Metropolis dynamics of an Ising chain with second-neighbour coupling

Each site of an infinite chain has a spin + or −. A configuration's weight has a factor 3/2 for each pair of equal neighbours, 2 for each equal pair at distance 2 and 2 for each + spin. Each site flips at the rate min(1, new weight/old weight). Bound the generator's gap Δ in equilibrium.

All bounds are rounded outwards (lower ones down, upper ones up), and the certificate's g − Σa is rounded down. The percentage width comes from the printed bounds, as does the percentage after “at least”, which is rounded down.

Minus the generator is H = Σhᵢ, where hᵢ flips site i (the dot), and is a projector times the sum g of its two rates:
context | + → − | − → + | g
++·++ | 1/18 | 1 | 19/18
++·+− −+·++ | 2/9 | 1 | 11/9
++·−+ +−·++ | 1/8 | 1 | 9/8
++·−− +−·+− −+·−+ −−·++ | 1/2 | 1 | 3/2
+−·−+ | 9/32 | 1 | 41/32
+−·−− −−·−+ | 1 | 8/9 | 17/9
−+·+− | 8/9 | 1 | 17/9
−+·−− −−·+− | 1 | 1/2 | 3/2
−−·−− | 1 | 2/9 | 11/9

Path coupling gives Δ ≥ κ if a one-site difference between two copies always heals faster, by κ, than it spreads. It spreads to a neighbour at the difference of that neighbour's two flip rates. The worst contexts, one for each net rate:
context | healing rate | spreading rates at offsets −2,−1,1,2 | net
−+++·+−−− | 11/9 | 2/3, 5/72, 1/2, 1/2 | −37/72
+−+−·+++− | 9/8 | 23/32, 0, 5/18, 2/3 | −155/288
−−++·+−−− | 11/9 | 1/2, 5/18, 1/2, 1/2 | −5/9
−−−−·−−−− | 11/9 | 2/3, 5/18, 5/18, 2/3 | −2/3
+−+−·−+−+ | 41/32 | 23/32, 1/2, 1/2, 23/32 | −37/32
So it fails.

On 2 free sites (in parentheses) between fixed ones, the slowest blocks of H are
++(++,+−,−+,−−)++: [[8,−4,−4,0], [−72,81,0,−9], [−72,0,81,−9], [0,−72,−72,144]]/72, eigenvalues 0, 1, 9/8, 161/72
++(++,+−,−+,−−)+− (and 1 more with this spectrum): [[20,−16,−4,0], [−72,81,0,−9], [−72,0,108,−36], [0,−72,−72,144]]/72, characteristic polynomial x(288x³ − 1412x² + 2108x − 987), eigenvalues 0, 1.02, 1.30, 2.58
++(++,+−,−+,−−)−+ (and 1 more with this spectrum): [[100,−36,−64,0], [−288,432,0,−144], [−288,0,369,−81], [0,−288,−288,576]]/288, characteristic polynomial x(4608x³ − 23632x² + 36938x − 18067), eigenvalues 0, 1.05, 1.39, 2.69
−+(++,+−,−+,−−)+− (and 1 more with this spectrum): [[8,−4,−4,0], [−18,27,0,−9], [−18,0,27,−9], [0,−18,−18,36]]/18, characteristic polynomial x(2x − 3)(18x² − 71x + 56), eigenvalues 0, (71 − √1009)/36, 3/2, (71 + √1009)/36

On 3 free sites, the slowest blocks of H are
+−(+++,++−,+−+,+−−,−++,−+−,−−+,−−−)+− (and 1 more with this spectrum): [[164,−64,−64,0,−36,0,0,0], [−288,576,0,−144,0,−144,0,0], [−288,0,513,−144,0,0,−81,0], [0,−288,−288,864,0,0,0,−288], [−288,0,0,0,688,−256,−144,0], [0,−288,0,0,−288,864,0,−288], [0,0,−288,0,−288,0,864,−288], [0,0,0,−256,0,−256,−144,656]]/288, eigenvalues 0, 0.816, 1.54, 1.77, 2.32, …
−−(+++,++−,+−+,+−−,−++,−+−,−−+,−−−)−−: [[34,−9,−16,0,−9,0,0,0], [−18,54,0,−18,0,−18,0,0], [−18,0,54,−18,0,0,−18,0], [0,−9,−16,43,0,0,0,−18], [−18,0,0,0,54,−18,−18,0], [0,−9,0,0,−9,36,0,−18], [0,0,−16,0,−9,0,43,−18], [0,0,0,−4,0,−4,−4,12]]/18, eigenvalues 0, 0.808, 1.60, (97 − √769)/36, 2.26, …

A short certificate, checked exactly, is M = 0.5{h₁,h₂} + 0.5{h₂,h₃} + {h₁,h₃} + ΣᵢΣ_P aᵢ(P) g(P) Pᵢ ≥ 0, where h = Σg(P) P, with one projector P for each context:
context | g | a₁, a₂, a₃ | g − Σa
++·++ | 19/18 | 0.4, 0.1, 0.33 | 0.225
++·+− | 11/9 | 0.5, 0.05, 0.45 | 0.222
++·−+ | 9/8 | 0.15, 0, 0.75 | 0.225
++·−− | 3/2 | 0, 0.2, 1.08 | 0.22
+−·++ | 9/8 | 0.75, 0, 0.15 | 0.225
+−·+− | 3/2 | 0.35, 0.7, 0.23 | 0.22
+−·−+ | 41/32 | 0.4, 0.3, 0.36 | 0.22125
+−·−− | 17/9 | 0.55, 0.35, 0.76 | 0.228
−+·++ | 11/9 | 0.45, 0.05, 0.5 | 0.222
−+·+− | 17/9 | 0.75, 0.19, 0.72 | 0.228
−+·−+ | 3/2 | 0.2, 0.7, 0.38 | 0.22
−+·−− | 3/2 | 0.43, 0.8, 0.05 | 0.22
−−·++ | 3/2 | 1.1, 0.2, −0.02 | 0.22
−−·+− | 3/2 | 0.05, 0.8, 0.43 | 0.22
−−·−+ | 17/9 | 0.75, 0.35, 0.56 | 0.228
−−·−− | 11/9 | 0.55, −0.1, 0.55 | 0.222
The anticommutators have total weight 1 at each distance up to 2, as in H², and farther terms commute and have products ≥ 0. So the translates of M add up to at most H² − 0.22H, and Δ ≥ 0.22.

The transfer matrix on ++, +−, −+, −− is [[12,2,0,0], [0,0,8,3], [6,4,0,0], [0,0,4,6]]/2. From x⁴ − 9x³ + 10x² + 54x − 81 = 0 its top eigenvalue is 6.457, with left vector (1, 0.2021, 0.1523, 0.08767) and right (1, 0.4570, 0.6062, 0.3507). Unrounded, these give P(+++) = 0.765, P(++−) = 0.0582, P(+−+) = 0.0624, P(+−−) = 0.0135, P(−++) = 0.0582, P(−+−) = 0.0177, P(−−+) = 0.0135, P(−−−) = 0.0118, which add up to 1 before rounding.

Upper bounds. A test function Σₓe^(ikx)uₓ gives Δ ≤ f/S, its Dirichlet form over its variance, per site. Below, [w] is 1 where the string w occurs and 0 elsewhere. For u = spin at k = 0, f sums probability × rate × |change|² over one direction of each move that contributes: +(−→+)+ 0.0624 × 1 × 4; ++(−→+)− 0.0104 × 1 × 4; −+(−→+)−+ 0.00169 × 1 × 4; −+(−→+)−− 0.00147 × 1/2 × 4; +−(−→+)+ 0.00725 × 1 × 4; +−(−→+)−+ 0.00337 × 1 × 4; +−(−→+)−− 0.00292 × 8/9 × 4; −−(−→+)++ 0.00482 × 1 × 4; −−(−→+)+− 0.00147 × 1/2 × 4; −−(−→+)−+ 0.00292 × 8/9 × 4; −−(−→+)−− 0.00254 × 2/9 × 4. S is the Fourier sum of the covariances at all distances, and both come from unrounded values. The best few distinct bounds from each length of string, with k the best multiple of π/2 or π/3 for each u:
u | mean | covariance at distance 0, 1, … | k | S | f | Δ ≤
spin | 0.797 | 0.364, 0.0602, 0.0770 | 0 | 0.751 | 0.389 | 0.518
[++] | 0.823 | 0.146, 0.0876, 0.0335 | 0 | 0.4657 | 0.2753 | 0.592
[+−] | 0.0760 | 0.0702, −0.00577, 0.00881 | 0 | 0.0784 | 0.0716 | 0.914
[+++] | 0.765 | 0.180, 0.126, 0.0756 | 0 | 0.7081 | 0.4436 | 0.627
[+−+] | 0.0624 | 0.0585, −0.00390, 0.00808 | π | 0.0874 | 0.0956 | 1.10
[++++] | 0.710 | 0.206, 0.155, 0.109, 0.0653 | 0 | 0.973 | 0.655 | 0.674
Optimizing u on 3, 4, 5, 7, 9 sites (4, 8, 16, 64, 256 parameters, 0.6 s) gives Δ ≤ 0.516, 0.512, 0.508, 0.507, 0.507 at k = 0.

Lower bounds. Let εₘ be the least nonzero level of m consecutive terms with the worst fixed boundary. Terms more than 2 apart commute, so their products are ≥ 0, and ‖h‖ ≤ 17/9. Squaring the block and adding its translates, as Knabe did, then gives Δ ≥ (mεₘ − 2² × 17/9)/(m − 2), which no length below makes positive. More flexibly, a semidefinite program makes Σᵢⱼhᵢhⱼ/(m − |i − j|) − γΣhᵢ/m + Y⊗1 − 1⊗Y ≥ 0 on the block, where Y acts on the excited states of m − 1 terms, within each class of strings that they connect. Over all translates Y cancels and only distant products are missing, so H² ≥ γH and Δ ≥ γ.
m | largest matrix | εₘ ≥ | that boundary | unknowns in Y | γ | seconds
3 | 8 | 0.8084 | −−…−− | 96 | 0.250 | 0.08
4 | 16 | 0.6329 | −−…−− | 448 | 0.348 | 0.2
5 | 32 | 0.5303 | −−…−− | 1920 | 0.427 | 2
6 | 64 | 0.4772 | −−…−− | 7936 | 0.471 | 77
7 | 128 | 0.4541 | −−…−− | – | not run | 0.1
8 | 256 | 0.4459 | −−…−− | – | not run | 0.5

What mattered at m = 5. Each version of that inequality is limited by a worst block state (uncertified), whose products at distance 0, 1, … add up to about the best γ, in units of its energy. With Y = 0 it has 14, 20, 32, 20, 14% of its energy on successive terms, whereas Y forces equal shares.
version | % of its energy in the leading contexts | products by distance | γ
Y = 0 | −−·−−: 20, ++·−−: 11, −−·++: 11, −+·+−: 10, the rest: 48 | 1.5115, −0.5367, −0.9171, 0.0062, 0.0061 | 0.0700
no products beyond distance 2 | −−·−−: 11, +−·−−: 10, −−·−+: 10, ++·+−: 8, the rest: 61 | 1.470, −0.423, −0.755 | 0.291
full | ++·++: 18, ++·+−: 11, −+·++: 11, ++·−−: 8, the rest: 52 | 1.378, −0.360, −0.635, 0.024, 0.020 | 0.427

So 0.471 ≤ Δ ≤ 0.507, a width of 7.1% of the upper bound. The level ε₈ ≤ 0.4460, with 4, 9, 17, 20, 20, 17, 9, 4% of its energy on successive terms, lies at least 5.3% below Δ: the ends put it inside the bulk gap.